Certifying the spin gap of tetravinylethylene in the Hubbard model

The molecule is C₁₀H₁₂, with the SMILES C=CC(C=C)=C(C=C)C=C. Its 10 carbons, numbered in that order, have one π orbital each, and the nine bonds are 1–2–3–4–5, 6–7–8, 9–10, 3–6 and 6–9. The Hamiltonian is H = −Σ tᵢⱼhᵢⱼ + U Σ nᵢ↑nᵢ↓, where hᵢⱼ = Σσ (c†ᵢσ cⱼσ + h.c.) hops along a bond. The hopping tᵢⱼ is 0.9 on 2–3, 3–4, 6–7 and 6–9, and 1.1 on the other bonds, with U = 2.

For 10 π electrons in this finite lattice model, E(S) is the lowest energy with total spin S. Which spin lies lowest, and by how much?

Bounds are rounded outwards (lower ones down, upper ones up). Gaps and percentages come from the rounded numbers.

The Hückel levels are ±2.134, ±1.461, ±1.100 (twice) and ±0.427, so 10 free electrons close a shell below a gap of 0.854. Atom by atom, the frontier orbitals are (0.38, 0.15, −0.40, 0.15, 0.38, −0.40, 0.15, 0.38, 0.15, 0.38) at −0.427 and (0.38, −0.15, −0.40, −0.15, 0.38, 0.40, 0.15, −0.38, 0.15, −0.38) at 0.427. Atoms 1, 3, 5, 7 and 9 form one sublattice, against five in the other, so Lieb's theorem gives S = 0, but not the size of the gap. The table has the first four of the six possible spins.

S | multiplets | free electrons | E(S) ≤ (Lanczos vector)
0 | 19,404 | −12.44 | −8.321
1 | 29,700 | −11.59 | −7.661
2 | 12,375 | −9.39 | −6.202
3 | 1,925 | −7.19 | −4.684

The trial states suggest Δ = E(1) − E(0) ≈ 0.660, but a positive lower bound on Δ needs a lower bound on E(1) above −8.321. We minimize ⟨H⟩ over moments for which ⟨A†B⟩ is a positive semidefinite matrix, and verify the dual solution in interval arithmetic. The sector enters as ⟨A†Z⟩ = 0 for Z = Σnᵢ − 10 and the total Sᶻ − S and S⁺, which annihilate a multiplet's top state. Moments are averaged over particle–hole conjugation and the eight permutations of the atoms that preserve H. Rung 0 draws A and B from 1, cᵢσ, nᵢ, nᵢ↑nᵢ↓, cᵢ↑cᵢ↓ and the spins Sᵢ, and each later rung adds a family, all together with adjoints, spin-rotated images and i ↔ j.

rung | added | moments | seconds | E(0) ≥ | E(1) ≥ | Δ ≥ | Δ ≤
0 | – | 58 and 97 | 0.2 | −12.444 | −11.590 | −3.269 | 4.783
1 | nᵢ↓cᵢ↑ on the 10 atoms | 73 and 128 | 0.3 | −8.620 | −8.059 | 0.262 | 0.959
2 | Sᶻᵢcⱼ↑ + S⁻ᵢcⱼ↓ on the 9 bonds | 115 and 219 | 0.4 | −8.427 | −7.801 | 0.520 | 0.766
3 | Sᶻᵢcₖ↑ + S⁻ᵢcₖ↓ on the 10 pairs i, k two bonds apart | 189 and 374 | 0.9 | −8.373 | −7.768 | 0.553 | 0.712
4 | c†ⱼ↓cᵢ↑cᵢ↓ on the 9 bonds | 267 and 541 | 1.6 | −8.369 | −7.752 | 0.569 | 0.708
5 | nᵢcⱼ↑ on the 9 bonds | 357 and 738 | 3.2 | −8.342 | −7.702 | 0.619 | 0.681
6 | c†ᵢσ cⱼσ′ and cᵢσ cⱼσ′ on the 9 bonds | 402 and 830 | 3.6 | −8.342 | −7.700 | 0.621 | 0.681
7 | the spin-½ parts of c†cc, one factor per atom, on the 10 connected triples | 719 and 1546 | 21 | −8.329 | −7.681 | 0.640 | 0.668

Rung 1 is the first to prove Δ > 0, and the last bracket is 4.2% as wide as the expected gap. For the other spins, rung 1 without the condition on S⁺ gives E(S) ≥ −6.748 for all S ≥ 2. So the ground state is a singlet, and these bounds put every other spin at least 0.640 higher. The differences of each rung's two lower bounds, 0.561, 0.626, 0.605, 0.617, 0.640, 0.642 and 0.648 from rung 1 on, are only estimates. At rung 7, a rotation-invariant mixture with only ⟨S²⟩ ≥ 2 has 719 moments and gives E(1) ≥ −8.171, a loss of 0.490. Keeping Sᶻ = 1 but dropping the condition on S⁺ gives −7.681, with no loss at these digits.

Some uncertified moments at rung 7, beside the symmetry-averaged trial states', are:

moment | S = 0, optimum | S = 0, trial | S = 1, optimum | S = 1, trial
⟨Sᶻ₁⟩ | 0.000 | 0.000 | 0.177 | 0.179
⟨Sᶻ₂⟩ | 0.000 | 0.000 | −0.018 | −0.024
⟨Sᶻ₃⟩ | 0.000 | 0.000 | 0.181 | 0.190
⟨h₁₂⟩ | 1.698 | 1.703 | 1.475 | 1.487
⟨h₂₃⟩ | 0.710 | 0.704 | 0.960 | 0.960
⟨h₃₆⟩ | 1.417 | 1.424 | 0.740 | 0.708
electrons per orbital at −1.100 | 1.917 | 1.918 | 1.890 | 1.900
electrons per orbital at −0.427 | 1.859 | 1.870 | 1.065 | 1.044
electrons per orbital at 0.427 | 0.141 | 0.130 | 0.935 | 0.957
electrons per orbital at 1.100 | 0.083 | 0.082 | 0.110 | 0.100

For other values of U the first rungs give these lower bounds on Δ.

U | E(0) ≤ | E(1) ≤ | difference | rung 1 | rung 2 | rung 3 | rung 4 | rung 5 | rung 6 | rung 7
1 | −10.165 | −9.423 | 0.742 | 0.596 | 0.689 | 0.703 | 0.711 | 0.733 | 0.733 | 0.738
4 | −5.764 | −5.252 | 0.512 | −0.170 | 0.267 | 0.342 | 0.357 | 0.406 | 0.412 | 0.456
8 | −3.334 | −3.021 | 0.313 | −0.325 | 0.074 | 0.188 | 0.195 | 0.223 | 0.225 | 0.256
16 | −1.746 | −1.579 | 0.167 | −0.222 | 0.014 | 0.106 | 0.108 | 0.115 | 0.116 | 0.130